Consistent marginals for the spin-1 Ising–Heisenberg bond-alternating chain

Each cell n ∈ ℤ has spins aₙ and bₙ of length 1 (ħ = 1), and

H = Σₙ [aₙ·bₙ + 2 bᶻₙaᶻₙ₊₁].

Bound the ground-state energy per cell, e, by requiring a cluster's density matrix to look translation invariant.

Gaps and percentages come from the printed, rounded numbers.

On the consecutive sites a₁, b₁, a₂, sharing each term equally among its copies gives

K = a₁·b₁ + 2 bᶻ₁aᶻ₂,

whose translates add up to H. The sectors of K begin at −2.414 for total Sᶻ = 0 (7 states), −3.3234 for ±1 (6), −0.414 for ±2 (3) and 3 for ±3 (1). The lowest is a root of λ³ + 2λ² − 5λ − 2. So e ≥ −3.324 (bounds are verified and rounded outwards). Averaged over translations, the true state has the same reduced density matrix (marginal) on a₁ and a₂, and minimizing ⟨K⟩ under that condition raises the bound to −3.219. To see what matters, each row below requires one more operator to have the same mean on all its copies in the cluster. Each was picked for its gain and simplicity, from up to 13 tried at that step.

operator | copies' means in the previous optimal density matrix | e ≥ | part of the full gain so far
(aᶻₙ)² | 0.91, 1.00 | −3.219 | 100%

The multipliers of these conditions add terms that cancel between translates. Rounded, they give the certificate

K′ = a₁·b₁ + 2 bᶻ₁aᶻ₂ − 1.5 (aᶻ₁)² + 1.5 (aᶻ₂)².

On |1, 1, −1⟩, |1, 0, 0⟩, |1, −1, 1⟩, |0, 1, 0⟩, |0, 0, 1⟩, |−1, 1, 1⟩ the matrix is [[−1, 0, 0, 0, 0, 0], [0, −1.5, 0, 1, 0, 0], [0, 0, −3, 0, 1, 0], [0, 1, 0, 0, 0, 0], [0, 0, 1, 0, 1.5, 1], [0, 0, 0, 0, 1, 1]]. The sectors of K′ begin at −3.137 for total Sᶻ = 0, −3.223 for ±1, −0.5 for ±2 and 3 for ±3. The lowest is a root of 2λ³ + λ² − 16λ + 5. So e ≥ −3.223. The last row's −3.219 uses the multipliers before rounding, in a separate certificate.

On a₁…a₃, equal shares give −3.2663, and equal marginals on a₁b₁a₂ and a₂b₂a₃ give −3.2029.

operator | copies' means in the previous optimal density matrix | e ≥ | part of the full gain so far
(aᶻₙ)² | 0.90, 0.96, 1.00 | −3.2058 | 95%
bᶻₙaᶻₙ₊₁ | −0.908, −0.916 | −3.2035 | 99%

Rounded, the multipliers of these conditions give

K″ = 0.5 a₁·b₁ + 0.5 a₂·b₂ + 1.6 bᶻ₁aᶻ₂ + 0.4 bᶻ₂aᶻ₃ − 0.3 (aᶻ₁)² + 0.3 (aᶻ₃)².

The lowest sectors of K″ begin at −3.147 for total Sᶻ = 0, −3.2061 for ±1 and −2.327 for ±2. So e ≥ −3.2061. The last row's −3.2035 uses the multipliers before rounding, and the full −3.2029 uses all the conditions, in separate certificates.

Matrix-product states of bond dimension χ give e ≤ −3.1958 (χ = 2) and −3.2010 (χ = 4 to 32). The best product state found has −3.0000, so the correlation energy is about 0.2010. The table's three lower bounds impose no condition, equal means for the terms of H, and equal marginals. The gap from the third to −3.2010 is given relative to the correlation energy.

best cluster tried of each length | states | no condition | terms of H | marginals | gap | time
a₁b₁a₂ | 27 | −3.324 | −3.324 | −3.219 | 9.0% | 0.3 s
a₁…b₂ | 81 | −3.219 | −3.219 | −3.219 | 9.0% | 0.06 s
a₁…a₃ | 243 | −3.2663 | −3.2072 | −3.2029 | 0.95% | 0.2 s
a₁…b₃ | 729 | −3.217 | −3.2032 | −3.2029 | 0.95% | 0.9 s

Hence −3.2029 ≤ e ≤ −3.2010. The lower bound comes from the marginals on a₁…b₃, by a separate certificate that is not printed. On a₁…b₃, operators outside H close 14% of the gap left at −3.2032.

uncertified mean | optimum on 3 spins | on 6 | trial state
aₙ·bₙ | −1.417 | −1.372 | −1.364
bᶻₙaᶻₙ₊₁ | −0.901 | −0.915 | −0.919
(aᶻₙ)² | 0.949 | 0.958 | 0.959

With coefficient g on O = bᶻₙaᶻₙ₊₁, equal marginals within a₁…b₃ and freshly optimized trial states with χ ≤ 16 give:

g | e ≥ | e ≤ | product state | gap | ⟨O⟩ at the optimum | in the trial state
0.5 | −2.078 | −2.061 | −1.500 | 3.0% | −0.353 | −0.273
1 | −2.357 | −2.340 | −2.000 | 5.0% | −0.719 | −0.757
2 | −3.2029 | −3.2010 | −3.0000 | 0.95% | −0.915 | −0.919
3 | −4.14362 | −4.14324 | −4.00000 | 0.27% | −0.958 | −0.959
4 | −5.11141 | −5.11129 | −5.00000 | 0.11% | −0.975 | −0.975